Cutting the indenyl anion into fragments: lower bounds in the Hubbard model

The neutral parent is C₉H₇, with the SMILES [CH]1C=Cc2ccccc21. Its nine carbons, numbered in that order, have one π orbital each, and the 10 bonds are 1–2–…–9, 1–9 and 4–9. The Hamiltonian is H = −t Σ hᵢⱼ + U Σ nᵢ↑nᵢ↓, where hᵢⱼ = Σσ (c†ᵢσ cⱼσ + h.c.) hops along a bond. Here t = 1 and U = 2, so energies are in units of t.

We bound E₀, the lowest energy of this finite lattice model with 10 π electrons, using interacting pieces of at most six atoms.

Bounds are rounded outwards (lower ones down, upper ones up), unless marked “about”. Gaps and percentages come from the printed numbers.

From above, the best determinant found gives −6.592 and a Lanczos vector of spin 0 over 15,876 determinants gives E₀ ≤ −7.134, with a hopping energy of −11.6. For a lower bound, put xᵢ = nᵢ − 1 and qᵢ = xᵢ²/2. Since Σxᵢ = 1, the on-site terms equal 2Σqᵢ + 1, and any multiple μ(Σxᵢ − 1) can be subtracted. If H is cut into pieces, E₀ is at least the sum of their lowest eigenvalues, each taken over all electron numbers N and spins S (Anderson's bound).

Start with the connected triples. Each term is shared equally among those of the 13 pieces that contain it. Here μ = 0.6, which leaves a constant of 1.6. Like pieces share a row.

piece | how many | N, S | energy ≥
−0.5(h₁₂ + h₂₃) + 0.5(q₁ + q₃) + (2/3)q₂ − 0.15(x₁ + x₃) − 0.2x₂ | 1 | 4, 0 | −1.123
−0.5h₁₂ − (1/3)h₁₉ + 0.5q₁ + (2/3)q₂ + (2/7)q₉ − 0.15x₁ − 0.2x₂ − (3/35)x₉ | 4 | 4, 0 | −0.945
−(1/3)h₁₉ − 0.25h₄₉ + 0.5q₁ + (2/7)(q₄ + q₉) − 0.15x₁ − (3/35)(x₄ + x₉) | 4 | 4, 0 | −0.653
−(1/3)(h₁₉ + h₈₉) + 0.5(q₁ + q₈) + (2/7)q₉ − 0.15(x₁ + x₈) − (3/35)x₉ | 2 | 4, 0 | −0.735
−0.5(h₅₆ + h₆₇) + 0.5q₅ + (2/3)(q₆ + q₇) − 0.15x₅ − 0.2(x₆ + x₇) | 2 | 4, 0 | −1.100

So E₀ ≥ 1.6 − 1.123 − 4×0.945 − 4×0.653 − 2×0.735 − 2×1.100 = −9.585. The pieces' ground states disagree: ⟨h₁₉⟩ is 1.19 in {1, 2, 9} but 1.49 in {1, 4, 9} (the symmetry-averaged trial state has 1.13), and ⟨q₄⟩ is 0.220 in {3, 4, 9} but 0.324 in {4, 5, 6} (the trial state has 0.206). Moving a little of a term to the piece where it contributes the higher energy raises the sum.

The next table tunes the shares, then adds a free-electron piece that spans the whole graph (its minimum is −Σ|one-electron levels|), and then lets overlapping pieces trade terms Sᵢ·Sⱼ, xᵢxⱼ and longer hops that cancel in the sum. Each entry has its own tuned μ.

pieces | how many | atoms in each | equal | tuned | free piece | trades | gap/hopping energy | seconds
bonds | 10 | 2 | −12.966 | −12.864 | −9.244 | −9.244 | 18% | 1.3
stars (an atom and its neighbours) | 9 | 3–4 | −8.715 | −8.256 | −8.149 | −7.861 | 6.3% | 1.6
connected triples | 13 | 3 | −9.441 | −9.123 | −8.354 | −8.068 | 8.1% | 1.8
pentagons and hexagons | 2 | 5–6 | −8.074 | −7.919 | −7.627 | −7.502 | 3.2% | 3.7
connected sets of four | 19 | 4 | −9.338 | −7.926 | −7.883 | −7.555 | 3.6% | 5.9
bonds with all their neighbours | 10 | 4–6 | −8.783 | −7.831 | −7.810 | −7.399 | 2.3% | 10

For the bonds with all their neighbours, the three steps remove 58%, 1% and 25% of the equal shares' gap. Without the free piece, the tuned bonds do worse than simply dropping U, which gives about −12.17.

Here is a whole certificate on the pentagons and hexagons, with the shares from the column “trades” rounded. Here μ = 0.77, which leaves a constant of 1.77. A piece's slack is its mean in the trial state less its bound.

piece | copies | N, S | energy ≥ | slack
−0.98(h₁₂ + h₂₃) − 0.02h₁₃ − 0.09(h₁₄ + h₃₉) − 0.58(h₁₉ + h₃₄) − 0.16(h₂₄ + h₂₉) − 0.06h₄₉ + 2(q₁ + q₂ + q₃) + 0.93(q₄ + q₉) − 0.79(x₁ + x₂ + x₃) − 0.15(x₄ + x₉) + 0.12x₄x₉ − 0.06S₄·S₉ | 1 | 6, 0 | −2.651 | 0.125
−0.6(h₄₅ + h₈₉) − 0.08(h₄₆ + h₇₉) − 0.14(h₄₇ + h₆₉) + 0.08(h₄₈ + h₅₉) − 0.27h₄₉ − 1.02(h₅₆ + h₇₈) − 0.02(h₅₇ + h₆₈) + 0.03h₅₈ − 0.99h₆₇ + 1.07(q₄ + q₉) + 2(q₅ + q₆ + q₇ + q₈) − 0.41(x₄ + x₉) − 0.74(x₅ + x₈) − 0.76(x₆ + x₇) − 0.12x₄x₉ + 0.06S₄·S₉ | 1 | 6, 0 | −3.748 | 0.137
−0.02(h₁₂ + h₂₃) + 0.02(h₁₃ + h₅₆ + h₅₇ + h₆₈ + h₇₈) + 0.09(h₁₄ + h₃₉) − 0.42(h₁₉ + h₃₄) + 0.16(h₂₄ + h₂₉) − 0.4(h₄₅ + h₈₉) + 0.08(h₄₆ + h₇₉) + 0.14(h₄₇ + h₆₉) − 0.08(h₄₈ + h₅₉) − 0.67h₄₉ − 0.03h₅₈ − 0.01h₆₇ + 0.02(x₁ + x₂ + x₃) − 0.21(x₄ + x₉) − 0.03(x₅ + x₈) − 0.01(x₆ + x₇) | 1 | free | −2.897 | 0.129

So E₀ ≥ 1.77 − 2.651 − 3.748 − 2.897 = −7.526. The slacks add up to 0.391, which is this certificate's gap up to rounding, and 35% of that lies in the piece on {4, 5, 6, 7, 8, 9}. The best entry in the table of all the cuts gives −7.399 ≤ E₀ ≤ −7.134.